Consistent marginals for a spin-½ chain with XX, XZ, ZX and YY terms

Each site n ∈ ℤ has a spin ½, with Pauli matrices Xₙ, Yₙ, Zₙ, and

H = Σₙ [−XₙXₙ₊₁ + 0.75 (XₙZₙ₊₁ + ZₙXₙ₊₁) + YₙYₙ₊₁].

Bound the ground-state energy per site, e, by requiring a cluster's density matrix to look translation invariant.

Gaps and percentages come from the printed, rounded numbers, unless stated otherwise.

On sites 1…4, sharing each term equally among its copies gives

K = −(1/3) (X₁X₂ + X₂X₃ + X₃X₄) + (1/4) (X₁Z₂ + X₂Z₃ + X₃Z₄ + Z₁X₂ + Z₂X₃ + Z₃X₄) + (1/3) (Y₁Y₂ + Y₂Y₃ + Y₃Y₄),

whose translates add up to H. The lowest of the 16 levels of K is −1.5903. The lowest is a root of 36λ³ − 125λ − 54. So e ≥ −1.5903 (bounds are verified and rounded outwards). Averaged over translations, the true state has the same reduced density matrix (marginal) on sites 1, 2, 3 and on 2, 3, 4, and minimizing ⟨K⟩ under that condition raises the bound to −1.5488. To see what matters, each row below requires one more operator to have the same mean on all its copies in the cluster. Each was picked for its gain and simplicity, from up to 13 tried at that step.

operator | copies' means in the previous optimal density matrix | e ≥ | part of the full gain so far
YₙYₙ₊₁ | −0.70, −0.32, −0.70 | −1.5488 | 100%

The multipliers of these conditions add terms that cancel between translates. Rounded, they give the certificate

K′ = −0.25 X₁X₂ − 0.5 X₂X₃ − 0.25 X₃X₄ + 0.1875 X₁Z₂ + 0.375 X₂Z₃ + 0.1875 X₃Z₄ + 0.1875 Z₁X₂ + 0.375 Z₂X₃ + 0.1875 Z₃X₄ + 0.25 Y₁Y₂ + 0.5 Y₂Y₃ + 0.25 Y₃Y₄.

The lowest of the 16 levels of K′ is −1.54874. The lowest is a root of 8λ³ − 25λ − 9. So e ≥ −1.5488.

On sites 1…5, equal shares give −1.5138, and equal marginals on 1…4 and on 2…5 give −1.4940.

operator | copies' means in the previous optimal density matrix | e ≥ | part of the full gain so far | lost if only this row is dropped (from unrounded values)
ZₙZₙ₊₁ | 0.55, 0.36, 0.36, 0.55 | −1.5020 | 60% | 11%
XₙXₙ₊₁ | 0.800, 0.733, 0.733, 0.800 | −1.4972 | 84% | 19%
YₙYₙ₊₁ | −0.330, −0.359, −0.359, −0.330 | −1.4956 | 92% | 4%
ZₙXₙ₊₂ | −0.373, −0.345, −0.360 | −1.4952 | 94% | 6%
XₙXₙ₊₂ | 0.640, 0.619, 0.636 | −1.4943 | 98% | 4%

Rounded, the multipliers of these conditions give

K″ = −0.18 X₁X₂ − 0.44 X₂X₃ − 0.2 X₃X₄ − 0.18 X₄X₅ + 0.18 X₁Z₂ + 0.195 X₂Z₃ + 0.195 X₃Z₄ + 0.18 X₄Z₅ + 0.18 Z₁X₂ + 0.195 Z₂X₃ + 0.195 Z₃X₄ + 0.18 Z₄X₅ + 0.28 Y₁Y₂ + 0.24 Y₂Y₃ + 0.18 Y₃Y₄ + 0.3 Y₄Y₅ + 0.04 Z₁Z₂ + 0.02 Z₂Z₃ − 0.16 Z₃Z₄ + 0.1 Z₄Z₅ − 0.06 Z₁X₃ + 0.12 Z₂X₄ − 0.06 Z₃X₅ + 0.08 X₁X₃ − 0.08 X₂X₄.

The lowest of the 32 levels of K″ is −1.49454. So e ≥ −1.4946. The last row's −1.4943 uses the multipliers before rounding, and the full −1.4940 uses all the conditions, in separate certificates.

Matrix-product states of bond dimension χ give e ≤ −1.4730 (χ = 2) and −1.4744 (χ = 4 to 32). The best product state found has −1.4014, so the correlation energy is about 0.0730. The table's three lower bounds impose no condition, equal means for the terms of H, and equal marginals. The gap from the third to −1.4744 is given relative to the correlation energy.

cluster | states | no condition | terms of H | marginals | gap | time
1, 2 | 4 | −2 | −2 | −2 | 720% | 0.3 s
1, 2, 3 | 8 | −1.5488 | −1.5488 | −1.5488 | 102% | 0.02 s
1…4 | 16 | −1.5903 | −1.5488 | −1.5488 | 102% | 0.03 s
1…5 | 32 | −1.5138 | −1.4942 | −1.4940 | 27% | 0.03 s
1…6 | 64 | −1.527 | −1.4941 | −1.494 | 27% | 0.1 s
1…7 | 128 | −1.501 | −1.4809 | −1.48071 | 8.6% | 3 s

Hence −1.48071 ≤ e ≤ −1.4744. The lower bound comes from the marginals on sites 1…7, by a separate certificate that is not printed. On sites 1…7, operators outside H close 3% of the gap left at −1.4809.

uncertified mean | optimum on 4 spins | on 7 | trial state
XₙXₙ₊₁ | 0.761 | 0.765 | 0.774
XₙZₙ₊₁ | −0.202 | −0.275 | −0.294
ZₙXₙ₊₁ | −0.202 | −0.275 | −0.294
YₙYₙ₊₁ | −0.485 | −0.303 | −0.260

The optimum has entropy under 0.01 bits on sites 1…4 but 1.00 on 1, 2, 3, a drop that no translation-invariant state can have. On 1…7 the drop is 0.19 bits.

With coefficient g on O = YₙYₙ₊₁, equal marginals within sites 1…6 and freshly optimized trial states with χ ≤ 16 give:

g | e ≥ | e ≤ | product state | gap | ⟨O⟩ at the optimum | in the trial state
0.25 | −1.40584 | −1.40558 | −1.40139 | 6.2% | 0.060 | 0.055
0.5 | −1.403297 | −1.403219 | −1.401388 | 4.3% | −0.040 | −0.037
1 | −1.494 | −1.4744 | −1.4014 | 27% | −0.357 | −0.260
1.5 | −1.770 | −1.705 | −1.500 | 32% | −0.718 | −0.776
2 | −2.175 | −2.137 | −2.000 | 28% | −0.875 | −0.915